A bulk exciton with Rashba coupling in both bands

In effective atomic units, H = ½p² + 0.75(σ_xp_y − σ_yp_x) + 0.2(τ_xp_y − τ_yp_x) − 1/r describes the relative motion at zero total momentum, with Pauli matrices σ and τ for the two carriers and no exchange. Enclose E, the lowest level with J_z = L_z + (σ_z + τ_z)/2 = 0, odd parity under x → −x combined with σ_xτ_x and even parity in z, in the 3D continuum.

Bounds are rounded outwards (lower ones down, upper ones up). Gaps and percentages come from the printed numbers.

The mirror parity makes the two helicities opposite, so the couplings subtract. Without the attraction, H₀ has in this sector the lowest band ½p² − √((0.55p_y)² + (0.55p_x)²). Its minimum is at |p| = 0.55, where the energy is E₀ = −0.55²/2 = −0.15125. Below, a label (m, spin) stands for its normalized projection on the mirror sector, so that m = 0 with ↑↓ has the spinor (|↑↓⟩ − |↓↑⟩)/√2.

Absorbing the coupling into a matrix gauge field costs at most (0.9025 + 0.9025)/2, so the diamagnetic inequality gives E ≥ −0.5 − 0.9025 = −1.4025. Giving 0.32p² to the attraction puts its lowest level in this sector, n = 1, at −0.5/0.64. Then the band of H₀ − 0.32p² starts at −0.55²/0.72 = −121/288. Together, E ≥ −1.2014. From above, the trial function e^(−λr) with nℓ, m, spin = 1s, 0, ↑↓ has ⟨H⟩ = 0.5λ² − λ, and λ = 1 gives E ≤ −0.5.

To prove E ≥ ε, show that H − ε has no negative eigenvalue. For a share t of the kinetic energy, write H − ε = [t(p² + λ²)/2 − 1/r] + W. The bracket is diagonal in the Sturmians, which are Coulomb functions with the common exponent λ and ⟨1/r⟩ = 1. Its entries are tλn − 1, with n = radial nodes + ℓ + 1, so only the first few are negative. If W ≥ 0, then W ≥ WP(PWP)⁻¹PW for any projector P (Aronszajn), and with P on a few Sturmians that leaves a finite matrix. For one function φ, with w = ⟨s, Wφ⟩ on each Sturmian s, the determinant changes sign, so that one negative eigenvalue is lifted, if ⟨φ, Wφ⟩ + Σw²/(tλn − 1) < 0. Sturmians left out of a table have w = 0.

Take t = 0.57, λ = 1.3 and ε = −0.838. Then the band of H₀ − 0.285p² starts at −0.55²/0.86 = −121/344. That is at least ε + tλ²/2 = −0.35635, so W ≥ 0. For the single Sturmian φ with nℓ, m, spin = 1s, 0, ↑↓,
  Wφ = [0.559/r − 0.007 + 0.75(σ_xp_y − σ_yp_x) + 0.2(τ_xp_y − τ_yp_x)]φ.
The table has each operator's element between s and φ at λ = 1. By scaling, w is their sum with the weights −0.007/1.3 ≈ −0.0053846, 0.75 and 0.2, plus 0.559 for s = φ.
s (nℓ, m, spin) | overlap | σ_xp_y − σ_yp_x | τ_xp_y − τ_yp_x | w | tλn − 1 | w²/(tλn − 1)
1s, 0, ↑↓ | 1 | 0 | 0 | 0.55362 | −0.259 | −1.1834
2s, 0, ↑↓ | −√2/2 | 0 | 0 | 0.0038075 | 0.482 | 3.01e-5
2p, 1, ↓↓ | 0 | −1 | 1 | −0.55000 | 0.482 | 0.62759
The last column and ⟨φ, Wφ⟩ = 0.55362 add up to −0.0022 < 0. That lifts the bracket's only negative entry, so E ≥ −0.838.

A mixture φ = Σ c·s does better, at t = 0.56, λ = 1.2 and ε = −0.757. Then the band of H₀ − 0.28p² starts at −0.55²/0.88 = −0.34375. That covers ε + tλ²/2 = −0.3538. With ⟨X⟩ for ⟨s, Xφ⟩ at λ = 1.2,
  w = ⟨s, Wφ⟩ = 0.528·n·c + 0.037⟨1⟩ + 0.75⟨σ_xp_y − σ_yp_x⟩ + 0.2⟨τ_xp_y − τ_yp_x⟩.
s (nℓ, m, spin) | c | ⟨1⟩ | ⟨σ_xp_y − σ_yp_x⟩ | ⟨τ_xp_y − τ_yp_x⟩ | w | tλn − 1 | w²/(tλn − 1)
1s, 0, ↑↓ | 20 | 16.67 | −8.000 | 8.000 | 6.777 | −0.328 | −140.0
2s, 0, ↑↓ | 0 | −10.764 | 0 | 0 | −0.3983 | 0.344 | 0.46
2p, 1, ↓↓ | 8 | 13.333 | −21.394 | 21.394 | −2.825 | 0.344 | 23.20
3s, 0, ↑↓ | −1 | −2.5000 | 4.6188 | −4.6188 | 0.8638 | 1.016 | 0.73
3p, 1, ↓↓ | 0 | −6.667 | 0 | 0 | −0.2467 | 1.016 | 0.060
3d, 0, ↑↓ | 1 | 2.500 | −6.532 | 6.532 | −1.916 | 1.016 | 3.613
4s, 0, ↑↓ | 0 | 1.4434 | 0 | 0 | 0.05341 | 1.688 | 0.0017
4p, 1, ↓↓ | 0 | 0 | 2.084 | −2.084 | 1.146 | 1.688 | 0.78
4d, 0, ↑↓ | 0 | −1.0206 | 0 | 0 | −0.03776 | 1.688 | 8.4e-4
4f, 1, ↓↓ | 0 | 0 | −1.897 | 1.897 | −1.043 | 1.688 | 0.64
Here Σ cw = 110.2 and the last column sums to −110.5. Their total is negative, so E ≥ −0.757.

Now P takes all Sturmians with n ≤ N. The upper bound is Rayleigh–Ritz's in the same shells, with its own λ, and both are checked in interval arithmetic.
N | functions | λ | t | lower | upper | gap/binding | seconds, given λ
1 | 1 | 1.3 | 0.57 | −0.838 | −0.50 | 0.56 | 0.008
2 | 3 | 1.2 | 0.57 | −0.7638 | −0.734 | 0.049 | 0.008
3 | 6 | 1.2 | 0.56 | −0.75485 | −0.7514 | 0.0057 | 0.008
5 | 15 | 1.2 | 0.56 | −0.7538941 | −0.753870 | 4.0e-5 | 0.01
7 | 28 | 1.2 | 0.56 | −0.75388820 | −0.75388806 | 2.3e-7 | 0.009
The binding energy obeys 0.60263806 ≤ E₀ − E ≤ 0.60263820, and relative gaps use its lower end. The earlier lower bounds fall short of the best upper one by 108% (diamagnetic inequality), 74% (shared kinetic energy), 14% (one-function projection) and 0.52% (mixture).

Perturbation theory from −1/2 adds −0.3025 (ℓ = 1) at second order. Its total, −0.8025, is below the best lower bound by 8.1% of the binding energy.

Keeping only the lowest angular momenta, at N = 5 and the same λ, with t searched afresh:
max ℓ | its weight in ψ at N = 7 (uncertified) | lower | upper
0 | 0.7340 | −0.839 | −0.49
1 | 0.2507 | −0.7622 | −0.740
2 | 0.0137 | −0.75458 | −0.7523
3 | 0.0015 | −0.753936 | −0.75378

The best Ritz function's moments (uncertified), with the first trial's in brackets, are ⟨1/r⟩ ≈ 1.06 (1.00), ⟨r⟩ ≈ 1.40 (1.50), ⟨σ_xp_y − σ_yp_x⟩ ≈ −0.823 (0), ⟨τ_xp_y − τ_yp_x⟩ ≈ 0.823 (0) and ⟨σ·τ⟩ ≈ −1.99 (−3.00).

Varying a factor on the coupling:
factor | E₀ | binding at least | at most
0.3 | −0.01361 | 0.51292 | 0.51294
0.7 | −0.07411 | 0.55901 | 0.55902
1 | −0.15125 | 0.60263 | 0.60264
1.4 | −0.2965 | 0.66274 | 0.66276

The sector's lowest level of H + g(σ_xp_y − σ_yp_x) is concave in g, and its slope is the mean ⟨σ_xp_y − σ_yp_x⟩. So the chords between lower bounds at ±g and E ≤ −0.75388806 enclose that mean.
g | lower at g | lower at −g | mean ≥ | ≤
0.2 | −0.93858580 | −0.61162755 | −0.93 | −0.71
0.02 | −0.77054813 | −0.73764769 | −0.834 | −0.812
0.002 | −0.75553541 | −0.75224518 | −0.8237 | −0.8214